The saturation field of the Kondo lattice model on a chain with triangles, four-rings and three sites per cell

Spin-½ electrons move on an infinite one-dimensional lattice with sites A, B and C in each cell. Each site i also has a localized spin ½, labelled i′. Each cell's bonds, with the far end's cell offset in brackets, are of five types:
  α: A–B
  β: B–C
  γ: A–B(1)
  δ: B–B(1)
  ζ: C–A(1)
Coordination numbers are 3 for A, 5 for B, and 2 for C.

  H = −Σ_bonds t T_ij + Σ_sites J_K S_i·S_i′,

with T_ij = Σ_σ (c†_iσ c_jσ + h.c.), n_i = n_i↑ + n_i↓ and S_i the spin at i. Here t = 1 and J_K = −8. There is n = 1 electron per site. A field adds −ω times the total Sᶻ. What is the least ω = ω_c at which the state with all spins up is a ground state?

Bounds are rounded outwards (lower ones down, upper ones up), and Lanczos's values of Δ up. Percentages come from the printed bounds.

A lower bound on ω_c. The polarized state cannot hop, and is an eigenstate of H with energy −2 per site. If one flipped spin changes H by Δ, a dilute gas of them wins for ω < −Δ. Apply 3 S⁻_B + 2 S⁻_B′ − S⁻_C, summed over the cells R with phase exp(ikR) at k = π. Lanczos's recursion from this state has the diagonal elements 4/7, 6268/987, ≈2.6971, ≈4.6085, ≈4.2323 and squared couplings 705/49, ≈16.361, ≈6.8267, ≈12.169. Numbers marked ≈ are rounded from exact fractions, which the later steps use. Two vectors give Δ ≤ −1.3073, and further ones −2.1949, −2.4160 and −2.5048.
A larger basis has every configuration, up to translation, that H reaches in a few steps from a flip within one site. With 144 of them, the lowest Δ is about −1.634 at k = 0, −1.782 at π/6, −2.044 at π/3, −2.282 at π/2, −2.450 at 2π/3, −2.539 at 5π/6 and −2.564 at π. At k = π the proved bounds are:
steps | configurations | ω_c is at least
1 | 16 | 1.6227
2 | 34 | 2.3228
3 | 54 | 2.4992
4 | 72 | 2.5437
6 | 108 | 2.5623
9 | 162 | 2.5644
12 | 216 | 2.5645
The flip can also fall apart. A hole at k = 11π/12 changes H by at most −0.4837, and a distant down electron at k = 0 by at most −1.7448, so ω_c ≥ 2.2285, which is no better.

An upper bound. Spread the terms of one cell of H − ωSᶻ − μ Σ n_i over equivalent places in a cluster operator h, or in several (I, II, …). The whole is then a positive sum of symmetric copies of these, so if all spins up is lowest in each, it is an exact ground state. The table has the least ω for which this was proved, with each type of term's total shared equally and with the shares optimized. In equal sharing, each of several clusters counts once for every symmetric copy that it has per cell. Sites are named by position, so B1 is site B of cell 1.
row | sites | bonds | equal weights | optimized | excess over 2.5645 | seconds
(a) | A0 B0 B1; B0 C0 A1 | 1α 1γ 1δ; 1β 1ζ | 4.967 | 3.175 | 24% | 0.3
(b) | A0 B0 C0 B1; B0 C0 A1 B1 | 1α 1β 1γ 1δ; 1α 1β 1δ 1ζ | 4.096 | 3.082 | 20% | 2
(c) | C0 A1 B1 B2; B0 C0 A1 B1 | 1α 1γ 1δ 1ζ; 1α 1β 1δ 1ζ | 4.372 | 3.091 | 21% | 2

Row (b) is best, and equal weights reach only 4.096. Result: 2.5645 ≤ ω_c ≤ 3.082. So no larger complex can lie more than 0.5175 per flip below the best of the trial states. The upper bound comes from row (b), by a separate certificate that is not shown.